A two-dimensional donor in a 135° sector: Temple and Lehmann bounds

In effective atomic units, H = −½∇² − 2/r acts in the 2D continuum region r < 2, 0 < φ < 3π/4, with ψ = 0 at r = 2 and ψ = 0 on the flat part of the boundary. The wave function is regular at r = 0. Enclose E, the second level with the angular factor sin(4φ/3). Levels are counted within that sector.

Bounds, including intermediate ones, are rounded outwards (lower ones down, upper ones up). Gaps and percentages come from the printed numbers.

If E < ρ ≤ E₃, the third level, then (H − E)(H − ρ) ≥ 0. That gives Temple's E ≥ ⟨H⟩ − variance/(ρ − ⟨H⟩) whenever ⟨H⟩ < ρ. Removing the wall at r = 2 lowers every level, to the Coulomb level n = 4/3 + 5/2 = 23/6, so E₃ ≥ −2²/(2·(23/6)²) ≥ −0.1362. A share 0.2 of the kinetic energy holds −2/r above its level n = 11/6, −(72/121)/0.2. The other 0.8 sees the empty cavity, whose third level exceeds 14.21, so E₃ ≥ 0.8·14.21 − (72/121)/0.2 ≥ 8.392. The tangent 2/r ≤ (7/18)/r² + 18/7 turns the empty cavity's Bessel order 4/3 into 1. That function's third positive zero exceeds 10.173, so E₃ ≥ 10.173²/8 − 18/7 ≥ 10.36. Rounding down, take ρ = 10.3.

The angular factor is an eigenfunction of the angular Laplacian with eigenvalue −16/9. Put r = 2x and write the radial function as r^(4/3) f(x). On 0 < x < 1,
  Hf = [−3x f″ − 11f′ − 24f]/(24x).
The measure is x^(11/3) dx, and f needs f(1) = 0. The first three basis functions are
  f₁ = 1 − x,  Hf₁ = −(13/24)/x + 1
  f₂ = x − x²,  Hf₂ = −(11/24)/x + 1/6 + x
  f₃ = x² − x³,  Hf₃ = −7/6 + (9/8)x + x²
i, j | ⟨fᵢ, fⱼ⟩ | ⟨fᵢ, Hfⱼ⟩ | ⟨Hfᵢ, Hfⱼ⟩
1, 1 | 27/2380 | 129/20944 | 3413/118272
1, 2 | 27/3910 | 57/9520 | 79603/2010624
2, 2 | 27/5980 | 291/43792 | 50683/913920
1, 3 | 27/5980 | 327/62560 | 112367/2513280
2, 3 | 27/8671 | 1005/162656 | 337289/5255040
3, 3 | 27/12064 | 4191/693680 | 301127/3903744

The 2×2 secular equation 149688ε² − 867744ε + 214981 = 0 has roots 0.25935 and 5.5377 (rounded up), so E ≤ 5.5377. Lehmann's vector, which maximizes the Temple bound, is near
  f = f₂ = x − x²,
  Hf = −(11/24)/x + 1/6 + x,
with ⟨H⟩ = 6305/4284 ≈ 1.47 and variance 10.12. Subtracting 10.12/8.83 ≈ 1.15 gives E ≥ 0.32.
The 3×3 secular equation ε³ − 19.32179ε² + 70.86417ε − 16.62897 ≈ 0 has roots 0.25171, 4.5498 and 14.521 (rounded up), so E ≤ 4.5498. Lehmann's vector is near
  f = 46f₁ − 125f₂ + 71f₃ = 46 − 171x + 196x² − 71x³,
  Hf = (259/8)/x − 173/3 − (361/8)x + 71x²,
with ⟨H⟩ ≈ 4.550 and variance 0.8597. Subtracting 0.8597/5.75 ≈ 0.150 gives E ≥ 4.400.

More polynomials close the gap, which is given relative to Δ = E₃ − E ≈ 6.88:
functions | Ritz upper | Temple with Ritz's vector | Lehmann lower | gap/Δ | seconds
2 | 5.6 | −0.7 | 0.3 | 0.77 | 0.002
3 | 4.55 | 4.40 | 4.40 | 0.022 | 0.002
4 | 4.527 | 4.345 | 4.464 | 0.0092 | 0.004
5 | 4.51151 | 4.51061 | 4.51094 | 8.3e-5 | 0.005
7 | 4.51144583 | 4.51144376 | 4.51144504 | 1.1e-7 | 0.007
9 | 4.51144579417 | 4.51144579080 | 4.51144579322 | 1.4e-10 | 0.01

The lower bound that each floor gives, with three functions (the last is min Hψ/ψ for a polynomial with two nodes):
floor | ρ | Lehmann
free atom | −0.1362 | no bound
shared kinetic energy | 8.392 | 4.326
inverse-square tangent | 10.36 | 4.401
local energy | 11.38 | 4.423
At ρ = 10.3, raising the lower bound from 4.40 to 4.51144579322 closes 74% of the 3-function gap.

Local-energy bounds on the same level with ∂ψ/∂r = −σψ at r = 2:
σ | lower | upper
0 | 1.9193 | 1.9194
0.5 | 2.2006 | 2.2007
5 | 3.5652 | 3.5653
∞ (ψ = 0) | 4.5114 | 4.5115